A one-dimensional cluster A₃B with contact forces

The real line holds three bosons A of mass 2 and one particle B of mass 9. H = Σpᵢ²/2mᵢ + Σgᵢⱼδ(xᵢ − xⱼ) over six pairs (ħ = 1), where g(AA) = −3 and g(AB) = −2. Is A₃B stable, and where is the bottom E of its spectrum?

Decimal bounds, including those on the margin of stability, are rounded outwards (lower ones down, upper ones up). Percentages come from the printed bounds.

A pair of reduced mass μ has the cusp exp(−κ|x|), with κ = −μg: κ(AA) = 3 × 1 = 3 and κ(AB) = 2 × 18/11 = 36/11. So A₂ is bound at −½ × 3 × 3 = −9/2 and AB is bound at −½ × 36/11 × 2 = −36/11.

Hall–Post: the internal kinetic energy is the sum of the pairs' relative ones with weights (mᵢ + mⱼ)/15, and each weight divides that pair's energy. That gives E ≥ −3 × (9/2)/(4/15) − 3 × (36/11)/(11/15) = −61965/968 ≥ −64.0135.

Barta: E is at least the least Hψ/ψ of any positive ψ. The product ψ of the six cusps cancels every δ, and decays in each gap at the rate a = Σκ of the pairs spanning it. With vᵢ = −∂ᵢ ln ψ/mᵢ, the two orderings up to reflection have
ordering | a | v | Hψ/ψ = −Σ½mv² | probability
AAAB | 102/11, 138/11, 108/11 | −51/11, −18/11, 15/11, 12/11 | −2601/121 − 324/121 − 225/121 − 648/121 = −3798/121 | 17/35
AABA | 102/11, 138/11, 102/11 | −51/11, −18/11, 4/11, 51/11 | −2601/121 − 324/121 − 72/121 − 2601/121 = −5598/121 | 18/35
The least value, in AABA, proves E ≥ −5598/121 ≥ −46.2645. The probabilities go as 1/Πa, and averaging gives E ≤ −3006/77 ≤ −39.0389.

The v need not be a gradient. Squaring ∂ᵢ + mᵢvᵢ proves E ≥ −max Σ½mv² whenever the separation speeds of two neighbours, before and after their exchange, add up to at least −2g: 6 for AA and 4 for AB. The optimum rounds to this, with v reversed and negated in mirror images.
ordering | v | Σ½mv²
AAAB | −5.09, −2.09, 0.91, 1.39 | 39.79875
AABA | −4.54, −1.54, 0.46, 3.98 | 39.7758
In AABA, for instance, AA has 2 × 3 = 6, AB has 2 + 2 = 4 with ABAA and BA has 3.52 + 0.48 = 4 with AAAB. Hence E ≥ −39.79875.

For an upper bound, let the rate in a gap depend freely on the two groups that it separates: a = 9.1 for A–A₂B, 11.3 for B–A₃ and 12.8 for A₂–AB.
ordering | probability | v | Σ½mv² | contacts Σga
AAAB | 0.4461 | −4.55, −1.85, 0.75, 113/90 | 31.78 | −27.3 − 38.4 − 22.6 = −88.3
AABA | 0.5539 | −4.55, −1.85, 37/90, 4.55 | 45.59 | −27.3 − 25.6 − 18.2 = −71.1
The unrounded entries give E ≤ −39.3433, and sums of 3, 8 and 24 such functions, with identical particles told apart and then symmetrized, give −39.4766, −39.5460 and −39.5626 (0.64 s).

Against E ≤ −39.5626, relative gaps are 62% for Hall–Post, 17% for Barta and 0.56% for the unrounded v, whose bound is −39.7847 (4 ms). Uncertified, the optimum's multipliers (and the trial state) give probability 0.611 (0.582) to AABA and 0.389 (0.418) to AAAB, while ⟨δ⟩ is 5.03 (4.98) for AA and 5.72 (5.72) for AB.

The same bound on the fragments gives thresholds of −18 for B + A₃, at least −15.0343 for A + A₂B and −171/22 for A₂ + AB. So A₃B is stable, by at least 21.5626 and at most 21.7847, against B + A₃.